Inner projections for two particles in a one-dimensional trap, with van der Waals repulsion

Two particles in ℝ have H = ½(p₁² + p₂² + r₁² + r₂²) + V in oscillator units, with V = 80/r⁶ at distance r. E is the lowest level with odd relative parity (as for polarized fermions) and an unexcited centre of mass.

Bounds are rounded outwards (lower ones down, upper ones up). Gaps come from the printed numbers.

Write the state as f(r) times the free r exp(−r²/4). On f, H = 2 + K + V, and means ⟨…⟩ have the weight r² exp(−r²/2). Here Krᵏ = k rᵏ − k(k + 1) rᵏ⁻², so Kr = −2/r + r and Kr² = −6 + 2r². Its levels are 0, 2, 4, … ⟨Krᵏ⟩ = 0 and ⟨r⟩ = μ = 2√(2/π) ≈ 1.595769 give ⟨r⁻¹⟩ = (1/2)μ, ⟨r²⟩ = 3, ⟨r³⟩ = 4μ, ⟨r⁴⟩ = 15, ⟨r⁵⟩ = 24μ, ⟨r⁶⟩ = 105, ⟨r⁷⟩ = 192μ, ⟨r⁸⟩ = 945, ⟨r⁹⟩ = 1920μ and ⟨r¹⁰⟩ = 10395.

Schwarz's inequality gives V ≥ |g⟩⟨g|/⟨g²/V⟩ for any g. Choosing g = (K − ε)f makes this weaker repulsion solvable: it lifts as many of K's levels above ε as the quadratic form G = ⟨fg⟩ + ⟨g²/V⟩ has negative directions. Try f = 1, with Kf = 0 and 1/V = r⁶/80:
⟨r⁶f²⟩ = ⟨r⁶⟩ = 105.
So G = (21/16)ε² − ε, negative from 0 to 0.762. Hence E − 2 ≥ 0.761.

At ε = 1.64, one level must be lifted:
f = 1 − 0.000061r − 1.8r²
g ≈ 0.000122/r + 9.16 + 0.00003904r − 0.648r² (used unrounded)
⟨fg⟩ ≈ ⟨0.000122/r + 9.16 − 0.00073932r − 17.136r² − 0.000030744r³ + 1.1664r⁴⟩ ≈ −24.75
⟨g²/V⟩ ≈ ⟨1.8605×10⁻¹⁰r⁴ + 0.000027938r⁵ + 1.0488r⁶ + 6.9638×10⁻⁶r⁷ − 0.14839r⁸ − 6.3245×10⁻⁷r⁹ + 0.0052488r¹⁰⟩ ≈ 24.46.
G ≈ −0.29 < 0, so E − 2 ≥ 1.64. Bazley's projection on 1, 2, 4, 8 and 16 of K's eigenfunctions gives 0.761, 1.647, 1.691, 1.760 and 1.7920.

Building f from the first n of 1, r, r², …, with Rayleigh–Ritz in r², r³, r⁴, …, encloses E − 2. Gaps are relative to V's shift of this level, about 1.79.
n | lower | upper | gap | time
2 | 1.29 | 1.93 | 36% | 10 ms
3 | 1.64 | 1.93 | 16% | 10 ms
4 | 1.760 | 1.845 | 4.7% | 10 ms
6 | 1.771 | 1.811 | 2.2% | 20 ms
8 | 1.7902 | 1.7979 | 0.43% | 30 ms
12 | 1.7931 | 1.7945 | 0.078% | 60 ms
16 | 1.79361 | 1.79396 | 0.020% | 0.11 s
24 | 1.793779 | 1.793791 | 0.00067% | 0.25 s
So 3.793779 ≤ E ≤ 3.793791.